A Delsarte–Yudin test of the axes through the roots of A₇ as a ground state of exp(−2r²) on ℝP⁶

N = 28 undirected axes in ℝ⁷ act as classical particles. Two at an angle θ have the distance r = sin θ. The energy E sums exp(−2r²) over all 378 pairs, and E₀ is its minimum. The candidate is the axes through the roots of A₇, normalized.

Bounds are rounded outwards (lower ones down, upper ones up). Unlike other decimals, differences from a bound (also as percentages) use its printed value.

The Coxeter number is 8, so there are 7 × 8 roots. Each has its negative, 2 × 8 − 4 = 12 roots at 60°, as many at 120°, and the rest at 90°. Opposite points share an axis, so the counts at ± each inner product are added and halved.

With t = cos²θ, a pair has f(t) = exp(2t − 2). The zonal polynomials of ℝP⁶ are P₁ = (7t − 1)/6, P₂ = (33t² − 18t + 1)/16, P₃ = (143t³ − 143t² + 33t − 1)/32, … Decimals are calculated from unrounded values, and then rounded.
t | partners n | f | P₁ | P₂ | P₃
0 | 15 | 0.135335 | −1/6 | 1/16 | −1/32
1/4 | 12 | 0.22313 | 1/8 | −23/256 | 35/2048
So E/N = ½ Σ n f = 2.3538. The candidate's structure factors S_k = 1 + Σ n P_k are S₁ = 0, S₂ = 55/64, S₃ = 377/512, so it's a 1-design. Any configuration's S_k are sums of squares, and for h = Σ c_k P_k,
2E/N = 28c₀ − h(1) + Σ n (f − h) + Σ_(k≥1) c_k S_k.
A bound needs h ≤ f and c₁, c₂, … ≥ 0.

Interpolating f at its own 0, 1/4, 1/4 gives Newton coefficients 0.135335, 0.35118, 0.380323, and h = 0.190031 + 0.397327 P₁ + 0.184399 P₂. It proves E₀/N ≥ 2.2745, and misses the candidate by (c₂S₂)/2 ≈ 0.079.

With S₁ = 0 the 27 partners have the mean t = 1/9, so Jensen's inequality suggests a tangent there. At t = 1/9, f = 0.169013 and f′ = 0.338027, so the tangent is h = 0.179744 + 0.289737 P₁. The slack f − h = (t − 1/9)² f⁽²⁾(ξ)/2 is nonnegative, like every derivative of f. Hence E₀/N ≥ (28c₀ − h(1))/2 ≈ (28 × 0.179744 − 0.469481)/2, and
2.2816 ≤ E₀/N ≤ 2.3538.

These bounds differ by 0.0722, which is 30% of the 0.240 saved over random positions. Of the slack, 40.4% comes from t = 0 and 59.6% from t = 1/4. The candidate is not a ground state: numerical descent reaches a verified E/N ≤ 2.2817, which is below the candidate's E/N by 0.0721, or over 99% of the gap. So 2.2816 ≤ E₀/N ≤ 2.2817.